A moment bootstrap for the ionic t–V model on a chain with triangles and four sites per cell at n = 1/2

Spinless fermions move on an infinite one-dimensional lattice with sites A, B, C and D in each cell. Each cell's bonds, with the far end's cell offset in brackets, are of five types:
  α: A–B, B–D
  β: A–C, C–D
  γ: A–D
  δ: B–C
  ζ: A–C(1), D–C(1)
Coordination numbers are 4 for A and D, 3 for B, and 5 for C.

  H = Σ_bonds [−t T_ij + V q_i q_j] + Σ_sites ε q_i,

with T_ij = c†_i c_j + h.c. and q_i = n_i − ½. Here t = 1 and V = 0.5; ε = −0.5 on A and D; ε = 0.5 on B and C. There are n = 1/2 fermions per site, or 2 per cell, and e is the ground-state energy per site. Which families of operators raise the lower bound on e most?

Bounds on e are rounded outwards (lower ones down, upper ones up), and a tiny safety margin can shift even round values. Gaps and percentages come from the rounded bounds.

For any operators O_a, the matrix ⟨O_a† O_b⟩ is positive semidefinite. The expectation values (moments) of a ground state averaged over the symmetries of H obey this. So the least energy of all symmetric moments that do, and that have the given density, is a lower bound, which a sum of squares certifies. Sites are named by position, so B1 is site B of cell 1. The equations of motion
  [c(A0), H] = −0.5 c(A0) − [c(B0) + c(C0) + c(D0) + c(C1)] + 0.5 [q(B0) + q(C0) + q(D0) + q(C1)] c(A0),
  [c(B0), H] = −[c(A0) + c(C0) + c(D0)] + 0.5 c(B0) + 0.5 [q(A0) + q(C0) + q(D0)] c(B0),
  [c(C1), H] = −[c(A0) + c(D0) + c(A1) + c(B1) + c(D1)] + 0.5 c(C1) + 0.5 [q(A0) + q(D0) + q(A1) + q(B1) + q(D1)] c(C1)
suggest which O to try.

Positive density matrices on single bonds, kept throughout, give e ≥ −2.25001. At that optimum the amplitudes g = ⟨c†_i c_j⟩ around site C have Σg² = 5 × 0.500² ≈ 1.250, above Pauli's limit ⟨n⟩(1 − ⟨n⟩) = 0.500 × 0.500 ≈ 0.250. Operators are taken from windows: those of radius 0 to 3, counted in bonds, around the site B0 hold 1, 4, 7 and 12 sites. Taking as O every c_i and c†_i in the largest window gives −0.95603. With windows of radius 0, 1, 2 and 3 this bound is −2.25001, −1.26539, −0.99911 and −0.95603.

Upper bounds come from trial states. Uncorrelated sites, filled at random so as to minimize just the on-site terms, have energy −0.375. A Hartree–Fock state with about equal densities on equivalent sites gives e ≤ −0.79259. A matrix-product state of bond dimension 16 gives e ≤ −0.79280. A gap is the distance from a lower bound to −0.79280, relative to the energy −0.375 + 0.79280 = 0.41780 gained over the uncorrelated sites.

Each round now tries every remaining family and keeps the best. One-site operators fill the window of radius 3, and the others that of radius 2, which has 11 bonds. Here a pair i, j is a bond; a triple i, j, k is any three connected sites; l is two bonds from i. Adjoints are included. The 6-site ρ is the density matrix of the sites A0 D0 A1 B1 C1 D1. A ground state also has ⟨[H, O]⟩ = 0, which is tried for number-conserving O of low degree whose equation needs no new moments. Trials above a size limit were skipped. Each entry is the rise of the rounded lower bound, in percent of the distance 0.16323 from −0.95603 to the upper bound, and 0 stands for anything under 0.05.
family | new moments at first | round 1 | round 2 | round 3 | round 4
{n_i, c†_i c_j} | 100 | 83.7 | 0.2 | 0 | 0
c_i c_j | 27 | 71.3 | 0.5 | 0 | 0
q_i c_j | 151 | 90.0 | kept | kept | kept
q_i q_j | 19 | 72.8 | 0 | 0 | 0
c†_i c_j c_k | 312 | 0 | 4.2 | kept | kept
q_i q_j c_k | 395 | 88.7 | 3.1 | not tried | not tried
c_i c_j c_k | 144 | 72.8 | 0.6 | 0.1 | 0
q_i c_l | 125 | 23.9 | 2.2 | 0.6 | kept
6-site ρ | 250 | 83.1 | 2.4 | 0.2 | 0.1
⟨[H, O]⟩ = 0 | 0 | no equations | 0.3 | 0.3 | 0.3
Once q_i c_j is in, the gain from c†_i c_j c_k grows from 0% to 4.2%. Most of what q_i q_j c_k offered in round 1 is also supplied by q_i c_j. Most of what {n_i, c†_i c_j} offered in round 1 is also supplied by q_i c_j.

In the ladder each row adds to those above it. The last columns are some uncertified means at one optimum. Sums and limits use their unrounded values.
added | moments | largest matrix | seconds for this solve alone | lower bound | gap | T_ij on α | T_ij on β | T_ij on γ | T_ij on δ | T_ij on ζ | Σg² | Pauli's limit
bonds only | 13 | 2 | <0.1 | −2.25001 | 349% | 1.000 | 1.000 | 1.000 | 1.000 | 1.000 | 1.250 | 0.250
c_i | 32 | 12 | <0.1 | −0.95603 | 39% | 0.324 | 0.184 | 0.327 | 0.532 | 0.454 | 0.191 | 0.248
q_i c_j | 183 | 34 | <0.1 | −0.80912 | 3.9% | 0.402 | 0.298 | −0.105 | 0.426 | 0.360 | 0.154 | 0.214
c†_i c_j c_k | 494 | 82 | 0.5 | −0.80229 | 2.3% | 0.391 | 0.288 | −0.073 | 0.455 | 0.369 | 0.161 | 0.219
q_i c_l | 598 | 98 | 0.8 | −0.80139 | 2.1% | 0.392 | 0.289 | −0.074 | 0.456 | 0.369 | 0.162 | 0.220
⟨[H, O]⟩ = 0 | 598 | 98 | 0.9 | −0.80086 | 1.9% | 0.393 | 0.286 | −0.063 | 0.461 | 0.366 | 0.161 | 0.222

From the bound −0.80086 after round 4, leaving out q_i c_j costs 0.07149; c_i costs 0.02468; c†_i c_j c_k costs 0.00427; q_i c_l costs 0.00087; ⟨[H, O]⟩ = 0 costs 0.00053.

The gap 0.00806 of the best bound splits among the terms of H by the difference of their uncertified means:
term | coefficient per site | mean in the bound | in the best trial state | part of the gap
q_i on A and D | −0.25 | 0.22476 | 0.33331 | −0.02714
q_i on B | 0.125 | −0.28277 | −0.34150 | −0.00734
q_i on C | 0.125 | −0.16675 | −0.32512 | −0.01980
T_ij on α bonds | −0.5 | 0.39337 | 0.45448 | −0.03056
q_i q_j on α bonds | 0.25 | −0.11405 | −0.16556 | −0.01288
T_ij on β bonds | −0.5 | 0.28604 | 0.39089 | −0.05243
q_i q_j on β bonds | 0.25 | −0.07648 | −0.14684 | −0.01759
T_ij on γ bonds | −0.25 | −0.06322 | −0.33338 | 0.06754
q_i q_j on γ bonds | 0.125 | 0.03977 | 0.08331 | 0.00544
T_ij on δ bonds | −0.25 | 0.46142 | 0.28075 | 0.04517
q_i q_j on δ bonds | 0.125 | −0.00726 | 0.09116 | 0.01230
T_ij on ζ bonds | −0.5 | 0.36590 | 0.25753 | 0.05419
q_i q_j on ζ bonds | 0.25 | −0.09079 | −0.12628 | −0.00887
These approximate parts add up to 0.00803.

Result: −0.80086 ≤ e ≤ −0.79280, a gap of 1.9%.